Raising a lower bound one Pauli string at a time: two C–O π bonds and two lone pairs of Ni(CO)₄

Ni(CO)₄, tetrahedral at the metal. Bond lengths in Å: C6–O7 1.15. We keep 8 electrons in 6 localized RHF/6-31G orbitals, and freeze the other 76. Filled in the mean field: 1 = sp(C4), 2 = sp(C6), 3 = π(C6–O7), 4 = π′(C6–O7). Empty: 5 = π*(C6–O7), 6 = π*′(C6–O7).

We keep only the states in which each of the orbital pairs (3, 5) and (4, 6) holds one up and one down electron. Orbitals 1 and 2 stay full. Each electron is then a qubit, which is 0 in the first orbital of its pair and 1 in the second. Qubits 1 and 2 are the pairs' up electrons, and 3 and 4 their down electrons. Leaving out states can only raise the energy, so a lower bound for these qubits is not one for the whole active space. In Pauli strings, with rounded coefficients in millihartree and without its constant or any very small terms, H is defined as the average of this sum and its image under the exchange of qubits 1 ↔ 3 and 2 ↔ 4:
364 X1 − 661 Z1 + 364 X2 − 661 Z2 + 193 X1X2 − 104 X1Z2 − 3 Y1Y2 − 104 Z1X2 + 60 Z1Z2 + 137 X1X3 − 142 X1Z3 + 44 Z1Z3 + 222 X1X4 − 117 X1Z4 − 117 Z1X4 + 71 Z1Z4 + 137 X2X4 − 142 X2Z4 + 44 Z2Z4

E₀ is the lowest eigenvalue of this H. Its energy is linear in the moments, the expectation values of Pauli strings. As H is real, we can take the state to be real, so that strings with an odd number of Y's have moment zero. We also average the state over the exchange, so that a string and its image have the same moment. Minimizing ⟨H⟩ over all values of the moments that meet a chosen set of necessary conditions is a semidefinite program, and gives a lower bound (the moment or sum-of-squares hierarchy, or bootstrap).

The conditions that we impose are:
- Box bounds: every moment is within ±1.
- The square O†O has ⟨O†O⟩ ≥ 0 for every real combination O of the operators in a chosen basis, so that their moment matrix ⟨A†B⟩ is positive semidefinite. The basis can hold 1 and any string on one or two qubits, times i if it has an odd number of Y's. Products follow from X² = Y² = Z² = 1, XY = iZ, YZ = iX and ZX = iY. A moment enters the program when it first appears in H or in a condition, so a larger basis can bring new unknowns. So we test a candidate on the known part of its matrix, leaving out the operators whose products with it are new moments.

This H is small enough to diagonalize, so we do that first. To make a trial state, we take the main kets of the exact lowest state, and optimize and round their amplitudes. This trial state, which we don't normalize, gives an upper bound. Its kets give the qubits in order, with Z = 1 on 0 and Z = −1 on 1.
ψ = 500|0000⟩ − 56|1010⟩ − 56|0101⟩ − 42|0110⟩ − 42|1001⟩ − 32|1100⟩ − 32|0011⟩ + 14|1000⟩ + 14|0100⟩ + 14|0010⟩ + 14|0001⟩ + 11|1110⟩ + 11|1101⟩ + 11|1011⟩ + 11|0111⟩ + 5|1111⟩
Its energy is U ≈ −1164.990, and its correlation energy, counted from its first ket, is 62. By the gap we mean U minus the lower bound, and by a gain or loss a rise or fall of the lower bound. We also use E₀ to judge our progress and decide when to stop.

We start with these operators in the basis:
Basis: 1, X1, iY1, Z1, X2, iY2, Z2, X3, iY3, Z3, X4, iY4, Z4
The bound is then −1177.37.

At each step we look for single operators or small groups that would rule out the current minimizer, and shortlist them, mainly by cheap estimates that use ψ. We try each candidate by solving again, and keep the one that raises the bound most per operator. Those that we show or work through are picked afterwards: the winner, and a sample that favours large gains and violations. Choices are made before rounding, and ties or very near ties are broken arbitrarily. Gains, losses and computed bounds follow from the rounded gaps, so a very small gain or loss shows as zero. Moments, matrix entries, weights and other diagnostics are each rounded from unrounded values, so they can disagree in the last digits, or show as zero when small. Numbers are computed in floating point unless they are called proved. Proved bounds are rounded outwards, and the windows between them come from the printed numbers, as do percentages. By the minimizer we mean the optimal moments, taken near their analytic centre if they aren't unique.

Step 1. The gap is 12.38. We try 50 candidates, and show 13.
(a) The minimizer has ⟨Z2Z4⟩ = 0.74 (0.95 in ψ) and ⟨Z2⟩ = 0.932. For O = Z2 + Z4 − Z2Z4 − 1,
⟨O†O⟩ = 4 + 4⟨Z2Z4⟩ − 8⟨Z2⟩ = 4.00 + 2.96 − 7.46 = −0.50, against 0.21 in ψ.
Adding Z2Z4 would bring in the new moments ⟨X1Z2Z4⟩ and ⟨Z1Z2Z4⟩. It gains 2.12.
(b) The minimizer has ⟨Z1Z2⟩ = 1.000 (0.92 in ψ) and ⟨X1X3⟩ = −0.26. For O = X1 + iY1Z2 + 0.3 X3,
⟨O†O⟩ = 2.09 − 2⟨Z1Z2⟩ + 0.6⟨X1X3⟩ = 2.090 − 2.000 − 0.156 = −0.066, against 0.13 in ψ.
Adding iY1Z2 would bring in the new moments ⟨Y1Z2Y3⟩ and ⟨Y1Z2Y4⟩. It gains 1.44.
Gains from other candidates: iX1Y3 → 5.11; Z1Z3 → 2.12; iY1X4 → 3.38; Y1Y4 → 0.97; iX2Y4 → 5.11; Y2Y4 → 3.46; iY2Z4 → 4.00; Z2X4 → 3.45; iZ2Y4 → 4.00; Z3X4 → 1.21; iZ3Y4 → 1.44.
We keep iX1Y3.

The dual solution is a certificate: it writes ⟨H⟩ as the bound plus nonnegative terms, such as weighted squares. A term's slack is its value in ψ, so the slacks add up to the gap and show where the bound, or ψ, falls short. In a tight certificate, an operator's square can therefore have a large weight only if the operator nearly annihilates ψ. A certificate's split into squares isn't unique, so squares that we quote in different places can come from different splits.

Step 2. The gap is 7.27. We try 50 candidates, and show 6.
Terms with most slack, taking at most one from each block: the square of X4 + 0.95 X2 + 0.77 X1 + 1.92 + … with weight 52 has 4.0.
The minimizer has ⟨Z2Z4⟩ = 0.74 (0.95 in ψ), ⟨Z2⟩ = 0.933, ⟨X2X4⟩ = −0.25 and ⟨Y2Y4⟩ = 0.30. For O = Z2 + 0.9 Z4 + 0.5 iX2Y4 − 1.7,
⟨O†O⟩ = 4.95 + 1.8⟨Z2Z4⟩ − ⟨Y2Y4⟩ − 6.46⟨Z2⟩ + 0.9⟨X2X4⟩ = 4.95 + 1.33 − 0.30 − 6.03 − 0.23 = −0.28, against 0.12 in ψ.
Adding iX2Y4 would bring in the new moments ⟨Y1X2Y4⟩, ⟨Y1Y2X4⟩ and ⟨Y1Y2X3X4⟩. It gains 4.06.
Gains from other candidates: iY1Z4 → 1.66; iY2X4 → 4.06; Z2X4 and iZ2Y4 → 3.59; iZ2Y4 → 3.45; iY3Z4 → 0.60.
We keep iX2Y4.

In tables, O combines the new operators, and perhaps some already in the basis, so that its square has a negative average at the minimizer.

Step 3. The gap is 3.21. We try 51 candidates, and show 7.
Terms with most slack: the square of X1 + X2 + 0.74 iY1 + 1.85 + … with weight 67 has 1.3.
The minimizer has ⟨Z1Z4⟩ = 0.843 (0.93 in ψ), ⟨Z1⟩ = 0.948, ⟨Z2⟩ = 0.948, ⟨X1X4⟩ = −0.18 and ⟨Y1Y4⟩ = 0.23. For O = Z3 + 0.9 Z2 + 0.4 iY2X3 − 1.8,
⟨O†O⟩ = 5.21 + 1.8⟨Z1Z4⟩ − 0.8⟨Y1Y4⟩ − 3.6⟨Z1⟩ + 0.72⟨X1X4⟩ − 3.24⟨Z2⟩ = 5.210 + 1.517 − 0.184 − 3.413 − 0.130 − 3.072 = −0.072, against 0.14 in ψ.
Adding iY2X3 would bring in the new moment ⟨X1Y2Y4⟩. It gains 2.35.
Other candidates:
add | O | ⟨O†O⟩ | in ψ | gain
X1X3 | iX1Y3 + 0.9 X1X3 − 0.4 iX2Y4 | −0.085 | 0.25 | 0.46
Z1X3 | X3 + 0.9 iY3 − 0.61 iY1 − 0.4 X1 − 0.27 Z1X3 − 0.1 iY2 | −0.0057 | 0.016 | 0.20
iX1Y4 | Z4 + 0.9 Z1 + 0.4 iX1Y4 + 0.2 iX2Y4 − 1.8 | −0.11 | 0.10 | 2.36
iY1Z4 | iY1 + 0.5 X1 − 0.5 iY1Z4 − 0.2 iY4 | −0.028 | 0.029 | 1.12
iZ1Y4 | iY4 + 0.5 X4 − 0.5 iZ1Y4 − 0.2 iY1 | −0.028 | 0.029 | 1.12
X2X4 | iX2Y4 + 0.9 X2X4 − 0.4 iX1Y3 | −0.085 | 0.25 | 0.46
We keep iX1Y4.

Step 4. The gap is 0.846. We try 50 candidates, and show 5.
The minimizer has ⟨Y1Y2X3X4⟩ = −0.30 (0.01 in ψ; coefficient 0 in ⟨H⟩), ⟨Z2⟩ = 0.951 and ⟨Y2Y4⟩ = 0.24. For O = iX2Y4 + 0.9 X2X4 + 0.3 iX1Y3 + 0.2 Z2,
⟨O†O⟩ = 1.94 − 1.8⟨Z2⟩ + 0.6⟨Y1Y2X3X4⟩ − 0.4⟨Y2Y4⟩ = 1.940 − 1.712 − 0.180 − 0.096 = −0.048, against 0.14 in ψ.
Adding X2X4 would bring in the new moments ⟨X1X2X4⟩, ⟨X1X2Z4⟩ and ⟨Z1X2X4⟩. It gains 0.193.
Other candidates:
add | O | ⟨O†O⟩ | in ψ | gain
X1X3 | iX1Y3 + 0.9 X1X3 + 0.3 iX2Y4 + 0.2 Z1 | −0.041 | 0.14 | 0.145
Y2Y4 | iX2Y4 − 0.9 Y2Y4 + 0.3 iX1Y3 + 0.2 Z2 | −0.045 | 0.14 | 0.200
Z2Z4 | Z2 − 0.9 Z2Z4 + 0.8 Z4 + 0.4 iX2Y4 − 0.9 | −0.035 | 0.019 | 0.158
iY3X4 | iY2 − 0.9 iY4 + 0.8 X2 − 0.7 X4 + 0.1 iY3X4 + 0.05 iX1Y4 | −0.0059 | 0.0089 | 0.416
We keep iY3X4.

Step 5. The gap is 0.430. We try 46 candidates, and show 4.
Terms with most slack: the square of X1 + 0.81 iY1 + 0.6 X2 + 1.12 + … with weight 113 has 0.25.
add | O | ⟨O†O⟩ | in ψ | gain
X1Z3, iY1Z3 | iY1Z3 − 0.84 iY1 + 0.8 X1Z3 − 0.7 X1 − 0.4 X3 | −0.014 | 0.015 | 0.114
iZ1Y3 | (no short one found with round coefficients and a sizeable violation) | – | – | 0.118
iX2Y3, Y2Y3 | Y2Y3 − 0.9 iX2Y3 + 0.47 Z3 − 0.14 iY3X4 − 0.12 iX1Y4 − 0.64 | −0.0047 | 0.025 | 0.198
iX3Y4 | Z4 + 0.9 iY3X4 − 0.84 iX3Y4 − 0.7 Z3 − 0.3 Z2 | −0.014 | 0.0042 | 0.042
We keep iZ1Y3. The new certificate has iZ1Y3 in the square of X1 + 0.91 iY1 − 0.19 iZ1Y3 + 0.4 + …, with weight 69.

Step 6. The gap is 0.312. We try 44 candidates, and show 2.
Terms with most slack: the square of X1 + 0.78 iY1 + 0.74 X4 + 1.13 + … with weight 121 has 0.18.
add | O | ⟨O†O⟩ | in ψ | gain
iZ2Y3 | (no short one found with round coefficients and a sizeable violation) | – | – | 0.095
iX3Y4 | Z3 − 0.9 Z4 + 0.9 iX3Y4 − 0.9 iY3X4 − 0.3 Z1 + 0.2 Z2 | −0.010 | 0.0010 | 0.050
We keep iZ2Y3.

Step 7. The gap is 0.217. We try 44 candidates, and show 7.
The minimizer has ⟨Z1Z2⟩ = 0.9250 (0.921 in ψ), ⟨Y1Y2⟩ = 0.1617 (0.1586 in ψ; coefficient −3 in ⟨H⟩, counting every term with this moment) and ⟨X1X2⟩ = −0.0849. For O = Z3 − Z4 + iX3Y4 − iY3X4,
⟨O†O⟩ = 4 − 4⟨Z1Z2⟩ − 4⟨Y1Y2⟩ − 4⟨X1X2⟩ = 4.0000 − 3.7000 − 0.6468 + 0.3396 = −0.0072, against 0.012 in ψ.
Adding iX3Y4 gains 0.067.
Gains from other candidates: Y1Y3 → 0.042; iX2Y3 → 0.062; Y2Y3 → 0.041; X2X4 → 0.045; Y2Y4 → 0.064; iY2Z4 → 0.056.
We keep iX3Y4. To see why iX3Y4 and iY3X4 go together, note that iX3Y4|0000⟩ = iY3X4|0000⟩. So this ket of ψ is annihilated by iX3Y4 − iY3X4. Its square averages to 0.16 in ψ, against 1.0 for iX3Y4 alone. The new certificate has iX3Y4 in the square of Z3 + 0.7 iX3Y4 + 0.63 iY3 − 0.56 iY3X4 + …, with weight 5.2.

Step 8. The gap is 0.150. We try 39 candidates, and show 2.
Terms with most slack: the square of iY3 + 0.95 X3 + 0.57 X1 + 0.88 + … with weight 145 has 0.101.
add | O | ⟨O†O⟩ | in ψ | gain
Z1Z3 | (no short one found with round coefficients and a sizeable violation) | – | – | 0.029
iY1X4 | Z1 − 0.95 Z4 + 0.88 iX1Y4 − 0.87 iY1X4 − 0.46 Z3 + 0.4 Z2 | −0.00064 | 0.0028 | 0.006
We keep Z1Z3. Note that Z1Z3|0000⟩ = |0000⟩. So this ket of ψ is annihilated by Z1Z3 − 1. Its square averages to 0.094 in ψ, against 1.0 for Z1Z3 alone. The new certificate has Z1Z3 in the square of X1 + 0.88 iY3 + 0.83 iY1 − 0.53 Z1Z3 + …, with weight 24, and its cross terms with Z1Z3 supply −43 of the coefficient −142 of ⟨X1Z3⟩ in ⟨H⟩.

Step 9. The gap is 0.121. We try 43 candidates, and show 1.
add | O | ⟨O†O⟩ | in ψ | gain
Y1Y3 | (no short one found with round coefficients and a sizeable violation) | – | – | 0.014
We keep Y1Y3.

Step 10. The gap is 0.107. We try 45 candidates, and show 1.
Terms with most slack: the square of X4 + 0.84 X3 + 0.8 iY3 + 1.21 + … with weight 118 has 0.064.
add | O | ⟨O†O⟩ | in ψ | gain
iY1Z4 | (no short one found with round coefficients and a sizeable violation) | – | – | 0.016
We keep iY1Z4.

With 10 operators added, the bound is −1165.081 and the gap is 0.091. We stop here, because little is left to gain in this way.

Putting every allowed operator into the basis would leave a gap of 0.007.

A cheaper search takes the candidate with the highest score per operator at each step, without trying the others. Let −v be the lowest eigenvalue that the candidate's block would have at the minimizer, and s the average in ψ of that eigenvector's square. From the same start, each score picks up to 10 operators, and stops sooner if it finds no candidate that fits. These are its picks, and the gap after each:
By the violation v: Z1Z3 → 10.26; Z1Z4 → 8.99; Z2Z4 → 8.03; Z1Z2 → 6.51; X1X3 → 4.58; iX2Y4 → 2.171; Y1Y4 → 1.018; iY2X4 → 0.733; iY1X3 → 0.408; iX1Y4 → 0.293.
By the relative violation v/(v + s): iY1Z3 → 8.38; iY2Z4 → 6.97; iY1Z4 → 0.968; Y1Y3 → 0.747; iZ1Y3 → 0.584; iX1Y3 → 0.469; Z2Z4 → 0.357; iY1X3 → 0.338; iZ1Y4 → 0.247; Y2Y3 → 0.207.
By their product v²/(v + s): Z1Z4 → 11.14; Z1Z3 → 8.99; Z2Z4 → 8.03; Z1Z2 → 6.51; X1X3 → 4.58; iX2Y4 → 2.171; Y1Y4 → 1.018; Y2Y4 → 0.666; iY1X3 → 0.383; iZ2Y4 → 0.210.
The search above left 0.091 after 10 operators.

The sum-of-squares certificate for the conditions that we chose, rounded to rational numbers and verified in exact arithmetic, proves E₀ ≥ −1165.082. These are some of its main squares:
weight | operator | slack
174 | iY3 + 0.79 X3 + 0.5 X1 + 0.43 + … | 0.032
142 | X4 + 0.92 iY4 − 0.44 Z2 + 1.16 + … | 0.045
30 | iY2 + 0.95 X2 − 0.31 iY1 − 0.29 X1 + … | 0.008
17 | iY1 + 0.85 X1 − 0.77 iX1Y3 + 0.76 Y1Y3 + … | 0.004
6.8 | Z2 − 0.91 Y1Y3 + 0.76 iX1Y3 + 0.72 + … | 0.002
Note that iY3|0000⟩ = −X3|0000⟩. So this ket of ψ is annihilated by iY3 + X3. Its square averages to 0.10 in ψ, against 1.0 for iY3 alone.
Note that X4|0000⟩ = −iY4|0000⟩. So this ket of ψ is annihilated by X4 + iY4. Its square averages to 0.10 in ψ, against 1.0 for X4 alone.
Note that iY2|0000⟩ = −X2|0000⟩. So this ket of ψ is annihilated by iY2 + X2. Its square averages to 0.10 in ψ, against 1.0 for iY2 alone.

With the trial state, we have proved −1165.082 ≤ E₀ ≤ −1164.990, a window of 0.092, or 0.15% of ψ's correlation energy. Our earlier diagonalization gave E₀ ≈ −1164.997, so the lower bound is off by 0.085 and the upper by 0.007.